Classical spins with Kitaev and single-ion terms on the checkerboard lattice, with J₁, K₁, J₂, J₂′ and A

The infinite checkerboard lattice consists of the integer points (x, y) with x + y odd, with metric R² = x² + y². Only symmetries that also keep the grid of points with x and y both even count. Each site has a classical unit vector S in three dimensions, and each pair of class 1 has the energy J₁ S·S′ + K₁ S_γS′_γ, each pair of class 2 has the energy J₂ S·S′ and each pair of class 2′ has the energy J₂′ S·S′. For the separation (x, y) from S to S′, n is the shortest integer vector along (x, y, 0), and γ is the axis on which n vanishes. Each site adds A S_z².

class | R² | example | pairs per site
1 | 2 | (1,0) to (0,1) | 2
2 | 4 | (−1,0) to (1,0) | 1
2′ | 4 | (0,1) to (2,1) | 1

Bound the ground-state energy per site, E₀, for (J₁, K₁, J₂, J₂′, A) = (1, −4, −2, 2, 1), (−5, −5, 1, −1, −2), (1, −4, 2, 2, −3) and (−1, −1, 2, 1, −2).

Lower bounds given as decimals are rounded down. Gaps come from the printed bounds.

The Luttinger–Tisza method relaxes |S| = 1 on every site to ⟨|S|²⟩ = 1 on average. The energy is then a quadratic form in Fourier modes, so E₀ ≥ min λ(k), where λ is the lowest eigenvalue of Λ = ½ Σ M e^(ik·r), summed over the separations r from one sublattice to another, with M the matrix of a bond S·MS′ (and twice the single-ion matrix at r = 0). Here k·r = ux + vy, and the sublattices are those of (0,1) and (1,0). The nonzero upper entries are
Λ(1x,1x) = Λ(1y,1y) = J₂ cos 2v + J₂′ cos 2u
Λ(1x,2x) = Λ(1y,2y) = 2J₁ cos u cos v
Λ(1z,1z) = J₂ cos 2v + J₂′ cos 2u + A
Λ(1z,2z) = 2J₁ cos u cos v + 2K₁ cos u cos v
Λ(2x,2x) = Λ(2y,2y) = J₂ cos 2u + J₂′ cos 2v
Λ(2z,2z) = J₂ cos 2u + J₂′ cos 2v + A

Symmetric points of the zone, with some exact eigenvalues, are:
k₁ = (0°, 0°): J₂ + J₂′ + A − 2J₁ − 2K₁, J₂ + J₂′ − 2J₁ (×2), 2J₁ + J₂ + J₂′ (×2), 2J₁ + 2K₁ + J₂ + J₂′ + A
k₂ = (90°, 0°): J₂ − J₂′ (×2), J₂′ − J₂ (×2), J₂ − J₂′ + A, J₂′ + A − J₂
k₃ = (90°, 90°): −J₂ − J₂′ (×4), A − J₂ − J₂′ (×2)

For (1, −4, −2, 2, 1), the largest singular value of M is 3 in class 1, 2 in class 2 and 2 in class 2′, and the single-ion term is at least 0, so term by term E₀ ≥ −2·3 − 2 − 2 = −10.
In floating point, λ = −5, −4, 0 at the symmetric points. The least found is −5, at k₁. A grid of N steps along each reciprocal period misses at most B(2π/N)²/8, where B sums bounds on Λ's second derivatives in those phases. With B = 7, the grids N = 8, 64, 8192 (refined only where needed, in interval arithmetic) each have the least λ = −5, and so prove E₀ ≥ −5.54, −5.0085, −5.0001, in 0.1 s.
Parallel spins along (0,0,1) have energies per site, coupling by coupling, of (2, −8, −2, 2, 1) and E = −5. So −5.0001 ≤ E₀ ≤ −5. Relative to the size of the upper bound, the gaps were 100% (terms) and 0.0020% (Luttinger–Tisza, all from the grid and rounding).

For (−5, −5, 1, −1, −2), the largest singular value of M is 10 in class 1, 1 in class 2 and 1 in class 2′, and the single-ion term is at least −2, so term by term E₀ ≥ −2·10 − 1 − 1 − 2 = −24.
Here λ = −22, −4, −2 at the symmetric points. The least found is −22, at k₁. With B = 12, the grids N = 8, 64, 8192 each have the least λ = −22, and so prove E₀ ≥ −22.93, −22.015, −22.0001.
Parallel spins along (0,0,1) have energies (−10, −10, 1, −1, −2) and E = −22. So −22.0001 ≤ E₀ ≤ −22. The gaps were 9.1% (terms) and 0.00045% (Luttinger–Tisza, all from the grid and rounding).

For (1, −4, 2, 2, −3), the largest singular value of M is 3 in class 1, 2 in class 2 and 2 in class 2′, and the single-ion term is at least −3, so term by term E₀ ≥ −2·3 − 2 − 2 − 3 = −13.
Here λ = −5, −3, −7 at the symmetric points. The least found is −7, at k₃. With B = 7, the grids N = 8, 64, 8192 each have the least λ = −7, and so prove E₀ ≥ −7.54, −7.0085, −7.0001.
Collinear spins with periods (2,2), (2,−2), pointing along [0,0,1] at (1,0), (2,1); [0,0,−1] at (0,1), (3,0), have energies (0, 0, −2, −2, −3) and E = −7. So −7.0001 ≤ E₀ ≤ −7. The gaps were 86% (terms) and 0.0014% (Luttinger–Tisza, all from the grid and rounding).

For (−1, −1, 2, 1, −2), the largest singular value of M is 2 in class 1, 2 in class 2 and 1 in class 2′, and the single-ion term is at least −2, so term by term E₀ ≥ −2·2 − 2 − 1 − 2 = −9.
Here λ = −3, −3, −5 at the symmetric points. The least found is −5, at k₃. With B = 6, the grids N = 8, 64, 8192 each have the least λ = −5, and so prove E₀ ≥ −5.47, −5.0073, −5.0001.
Collinear spins with periods (2,2), (2,−2), pointing along [0,0,−1] at (1,0), (2,1); [0,0,1] at (0,1), (3,0), have energies (0, 0, −2, −1, −2) and E = −5. So −5.0001 ≤ E₀ ≤ −5. The gaps were 80% (terms) and 0.0020% (Luttinger–Tisza, all from the grid and rounding).